How much do the electrons of Fm⁸⁺ repel?

The fermium ion Fm⁸⁺ has 92 electrons and a fixed nucleus, with H = Σᵢ(−½∇ᵢ² − 100/rᵢ) + W (continuum, nonrelativistic, atomic units), where W sums 1/rᵢⱼ over 4186 pairs. Bound ⟨W⟩ and ⟨Σ1/rᵢ⟩ in an exact ground state, of energy E.

Bounds are rounded outwards (lower ones down, upper ones up). The gap and percentages come from the printed numbers.

The Hartree–Fock determinant [Xe] 4f¹⁴ 5d¹⁰ 5f⁹ 6s² 6p³ ⁹H gives E ≤ −31266. So for any number t, a lower bound L on H + tW gives, in the ground state, t⟨W⟩ ≥ L − E ≥ L + 31266. Smearing the 92 electrons to Gaussians of width s lowers their repulsion, and their difference from a screening charge (charges q shaped like exp(−r²/a²)) has a positive Coulomb energy. Dropping that square gives Onsager's inequality W ≥ Σᵢu(rᵢ) − D, with u(r) = maxₛ[Σq erf(r/√(a² + s²))/r − 1/(√(2π)s)] and D = ΣΣqq′/√(π(a² + a′²)). That leaves independent electrons, whose lowest levels we add up. At t = 0, (q, a) = (3.4, 0.02), (14.1, 0.072), (36, 0.22), (37.6, 0.65) gives D ≤ 11735.80 (the unrounded sum of self-energies near 231, 1102, 2350, 868 and cross terms near 724, 625, 222, 2474, 915, 2226). At a few radii, with one term for each Gaussian and the smeared electron's self-energy last, adding the terms as rounded:

r | best s | u(r) | screened charge 100 − ru
0.01 | 0.011 | 158 + 217 + 184 + 65 − 36 = 588 | 94.1
0.03 | 0.016 | 102 + 204 + 183 + 65 − 25 = 529 | 84.1
0.1 | 0.034 | 34.0 + 130.3 + 170.9 + 64.7 − 11.7 = 388.2 | 61.2
0.3 | 0.081 | 11.3 + 47.0 + 111.6 + 60.5 − 4.9 = 225.5 | 32.4
1 | 0.29 | 3.40 + 14.10 + 36.00 + 35.84 − 1.38 = 87.96 | 12.0
3 | 1.2 | 1.13 + 4.70 + 11.99 + 12.51 − 0.33 = 30.00 | 10.0

Lower bounds on the filled levels of −½∇² − 100/r + u are 1s² −4426.89, 2s² −789.92, 2p⁶ −768.54, 3s² −209.81, 3p⁶ −198.73, 3d¹⁰ −177.45, 4s² −58.96, 4p⁶ −53.58, 4d¹⁰ −43.34, 4f¹⁴ −29.06, 5s² −16.57, 5p⁶ −14.33, 5d¹⁰ −10.30, 6s² −5.91, 5f¹² −5.40, so E ≥ −20009.74 − 11735.80 ≥ −31746. That gap, 480 or 1.5% of the upper bound's size, gets divided by t, so t can't be small, while a large t distorts the atom.

The ground state's kinetic energy is |E| (virial theorem), so rescaling it gives the sharper 2|E| − t⟨W⟩ ≤ 2√(|E||L|). As |E| − √(|E||L|) grows with |E| here, 31266 may stand for |E|. The table shows both versions.

t | L | ⟨W⟩, plain | ⟨W⟩, rescaled
−1 | −46400 | ≤ 15134 | ≤ 13646
−0.7 | −41315 | ≤ 14356 | ≤ 13358
−0.5 | −38241 | ≤ 13950 | ≤ 13249
−0.3 | −35430 | ≤ 13880 | ≤ 13447
−0.2 | −34128 | ≤ 14310 | ≤ 13997
−0.15 | −33503 | ≤ 14914 | ≤ 14656
−0.07 | −32544 | ≤ 18258 | ≤ 18075
0.07 | −30996 | ≥ 3857 | ≥ 3865
0.15 | −30200 | ≥ 7106 | ≥ 7168
0.2 | −29734 | ≥ 7660 | ≥ 7756
0.3 | −28870 | ≥ 7986 | ≥ 8145
0.5 | −27395 | ≥ 7742 | ≥ 7997
0.7 | −26257 | ≥ 7155 | ≥ 7467

At t = −0.5, with u and D multiplied by 0.5, (q, a) = (2.3, 0.016), (9.3, 0.052), (30.4, 0.14), (49.9, 0.36) gives 0.5D ≤ 7779.18 (the unrounded sum of self-energies near 66.0, 332, 1317, 1380 and cross terms near 222, 280, 180, 1068, 720, 2216) and, per electron, the lower bounds 1s² −4667.42, 2s² −979.13, 2p⁶ −967.18, 3s² −349.55, 3p⁶ −342.67, 3d¹⁰ −329.52, 4s² −160.70, 4p⁶ −156.84, 4d¹⁰ −149.47, 4f¹⁴ −139.12, 5s² −88.97, 5p⁶ −86.84, 5d¹⁰ −82.82, 5f¹⁴ −77.32, so H + tW ≥ −30460.98 − 7779.18 ≥ −38241. Hence ⟨W⟩ ≤ 2(31266 − √(31266 × 38241))/(−0.5) ≤ 13249.

At t = 0.3, with u and D multiplied by 1.3, (q, a) = (4.3, 0.023), (16.2, 0.086), (36.5, 0.28), (21.3, 0.97) gives 1.3D ≤ 11426.19 (the unrounded sum of self-energies near 417, 1583, 2468, 243 and cross terms near 1148, 819, 138, 2961, 520, 1130) and, per electron, the lower bounds 1s² −4334.02, 2s² −724.61, 2p⁶ −698.17, 3s² −169.30, 3p⁶ −156.40, 3d¹⁰ −131.81, 4s² −35.30, 4p⁶ −29.70, 4d¹⁰ −19.27, 4f¹⁴ −5.27, 5s² −4.62, 5p⁶ −2.78, 24 at the edge of the continuum −0.01, so H + tW ≥ −17442.82 − 11426.19 ≥ −28870. Hence ⟨W⟩ ≥ 2(31266 − √(31266 × 28870))/0.3 ≥ 8145.

So 8145 ≤ ⟨W⟩ ≤ 13249, around the determinant's 11277. The width is 45% of that value and 11 times the energy gap, and rescaling removed 13% of the plain interval. The virial theorem also gives 100⟨Σ1/rᵢ⟩ = ⟨W⟩ + 2|E|, so ⟨Σ1/rᵢ⟩ is between (8145 + 62532)/100 ≥ 706 and (13249 + 63492)/100 ≤ 768. The determinant has 2 × 99.4 + 2 × 23.7 + 6 × 23.7 + 2 × 9.4 + 6 × 9.4 + 10 × 9.3 + 2 × 4.3 + 6 × 4.3 + 10 × 4.1 + 14 × 3.9 + 2 × 2.1 + 6 × 2.0 + 10 × 1.8 + 9 × 1.4 + 2 × 0.9 + 3 × 0.9 ≈ 738, subshell by subshell. The ratio of repulsion to nuclear attraction, ⟨W⟩/(⟨W⟩ + 2|E|), lies between 0.113 and 0.175.